Closed walks for free fermions on a wheel with five spokes

Each site has one fermion mode, and the number of particles is free. Enclose the lowest eigenvalue E₀ of
  (a) H = (−2c₁†c₂ − 2c₁†c₅ − c₁†c₆ − 2c₂†c₃ − c₂†c₆ − 2c₃†c₄ − c₃†c₆ − 2c₄†c₅ − c₄†c₆ − c₅†c₆ + h.c.) + c₁†c₁ + c₂†c₂ + c₃†c₃ + c₄†c₄ + c₅†c₅ + c₆†c₆
  (b) H = (−2c₁†c₂ − 2c₁†c₅ − c₁†c₆ − 2c₂†c₃ − c₂†c₆ − 2c₃†c₄ − c₃†c₆ − 2c₄†c₅ − c₄†c₆ − c₅†c₆ + h.c.) + c₁†c₁ + c₂†c₂ + c₃†c₃ + c₄†c₄ + c₅†c₅ + 2c₆†c₆
  (c) H = (−2c₁†c₂ − 2c₁†c₅ − c₁†c₆ − 2c₂†c₃ − c₂†c₆ − 2c₃†c₄ − c₃†c₆ − 2c₄†c₅ − c₄†c₆ − c₅†c₆ + h.c.)

Bounds, including intermediate ones, are rounded outwards (lower ones down, upper ones up). Percentages come from the rounded numbers as printed.

(a) Let T be the one-particle matrix. Filling its negative levels gives E₀ = (tr T − S)/2, with S = tr |T|. S is bounded through the traces of powers of T, which are sums over closed walks. Here tr T = 6. Applied to each site's unit vector, T, T² and T³ give
  site 1 (and 2, 3, 4, 5, in another order): (1, −2, 0, 0, −2, −1), (10, −3, 5, 5, −3, 2), (20, −35, −1, −1, −35, −12)
  site 6: (−1, −1, −1, −1, −1, 1), (2, 2, 2, 2, 2, 6), (−12, −12, −12, −12, −12, −4)
Their squared norms add up to tr T² = 5·10 + 6 = 56, tr T⁴ = 5·172 + 56 = 916 and tr T⁶ = 5·2996 + 736 = 15716. By Hölder's inequality, √((tr T²)³/tr T⁴) ≤ S ≤ √(n tr T²) for n sites. That is √(56³/916) ≤ S ≤ √(6·56), or 13.8463 ≤ S ≤ 18.3304.

By the rows' sums of absolute values, every level has a size x between 0 and 6. Sum over the levels a polynomial that is nonnegative there, and whose only odd power is x:
  (2x − 5)²(6 − x)(x + 11) = −4x⁴ + 339x² − 1445x + 1650, so S ≤ (−4·916 + 339·56 + 1650·6)/1445 = 5044/289 ≤ 17.4533
  (x² − 5x + 4)²(x² + 10x + 29) = x⁶ − 38x⁴ + 573x² − 1000x + 464, so S ≤ (15716 − 38·916 + 573·56 + 464·6)/1000 = 15.78
  x(x − 4)²(6 − x)(7x² + 98x + 400) = −7x⁶ + 524x⁴ − 16192x² + 38400x, so S ≥ (7·15716 − 524·916 + 16192·56)/38400 ≥ 13.9786
Finally, E₀ = (6 − S)/2.

Hence −4.89 ≤ E₀ ≤ −3.9893, a gap of 13% of the upper bound's depth below the spectrum's mean (at 3). Numerically (uncertified) E₀ ≈ −4.4721, so the upper bound has 54% of the slack.

(b) Here tr T = 7. Applied to each site's unit vector, T, T² and T³ give
  site 1 (and 2, 3, 4, 5): (1, −2, 0, 0, −2, −1), (10, −3, 5, 5, −3, 1), (21, −34, 0, 0, −34, −12)
  site 6: (−1, −1, −1, −1, −1, 2), (1, 1, 1, 1, 1, 9), (−12, −12, −12, −12, −12, 13)
So tr T² = 5·10 + 9 = 59, tr T⁴ = 5·169 + 86 = 931 and tr T⁶ = 5·2897 + 889 = 15374. By Hölder's inequality, √(59³/931) ≤ S ≤ √(6·59), or 14.8526 ≤ S ≤ 18.8149.

Now x ≤ 7:
  (x − 3)²(7 − x)(x + 13) = −x⁴ + 118x² − 600x + 819, so S ≤ (−931 + 118·59 + 819·6)/600 = 2189/120 ≤ 18.2417
  (x² − 5x + 4)²(x² + 10x + 29) = x⁶ − 38x⁴ + 573x² − 1000x + 464, so S ≤ (15374 − 38·931 + 573·59 + 464·6)/1000 = 16.587
Finally, E₀ = (7 − S)/2.

Hence −4.7935 ≤ E₀ ≤ −3.9263, a gap of 12% of the upper bound's depth below the spectrum's mean (at 7/2). Numerically E₀ ≈ −4.3262, so the lower bound has 54% of the slack.

(c) Here tr T = 0. Applied to each site's unit vector, T, T² and T³ give
  site 1 (and 2, 3, 4, 5): (0, −2, 0, 0, −2, −1), (9, 1, 5, 5, 1, 4), (−8, −32, −16, −16, −32, −21)
  site 6: (−1, −1, −1, −1, −1, 0), (4, 4, 4, 4, 4, 5), (−21, −21, −21, −21, −21, −20)
So tr T² = 5·9 + 5 = 50, tr T⁴ = 5·149 + 105 = 850 and tr T⁶ = 5·3065 + 2605 = 17930. By Hölder's inequality, √(50³/850) ≤ S ≤ √(6·50), or 12.1267 ≤ S ≤ 17.3206.

Now x ≤ 5:
  (x − 2)²(5 − x)(x + 9) = −x⁴ + 57x² − 196x + 180, so S ≤ (−850 + 57·50 + 180·6)/196 = 110/7 ≤ 15.7143
  (x² − 7x + 10)²(x² + 14x + 59) = x⁶ − 68x⁴ + 2211x² − 6860x + 5900, so S ≤ (17930 − 68·850 + 2211·50 + 5900·6)/6860 = 5304/343 ≤ 15.4636
  x(x − 3)²(5 − x)(11x² + 121x + 384) = −11x⁶ + 518x⁴ − 9531x² + 17280x, so S ≥ (11·17930 − 518·850 + 9531·50)/17280 = 5837/432 ≥ 13.5115
Finally, E₀ = −S/2.

Hence −7.7318 ≤ E₀ ≤ −6.7557, a gap of 14% of the upper bound's depth below the spectrum's mean (at 0). Numerically E₀ ≈ −7.4721, so the upper bound has 73% of the slack.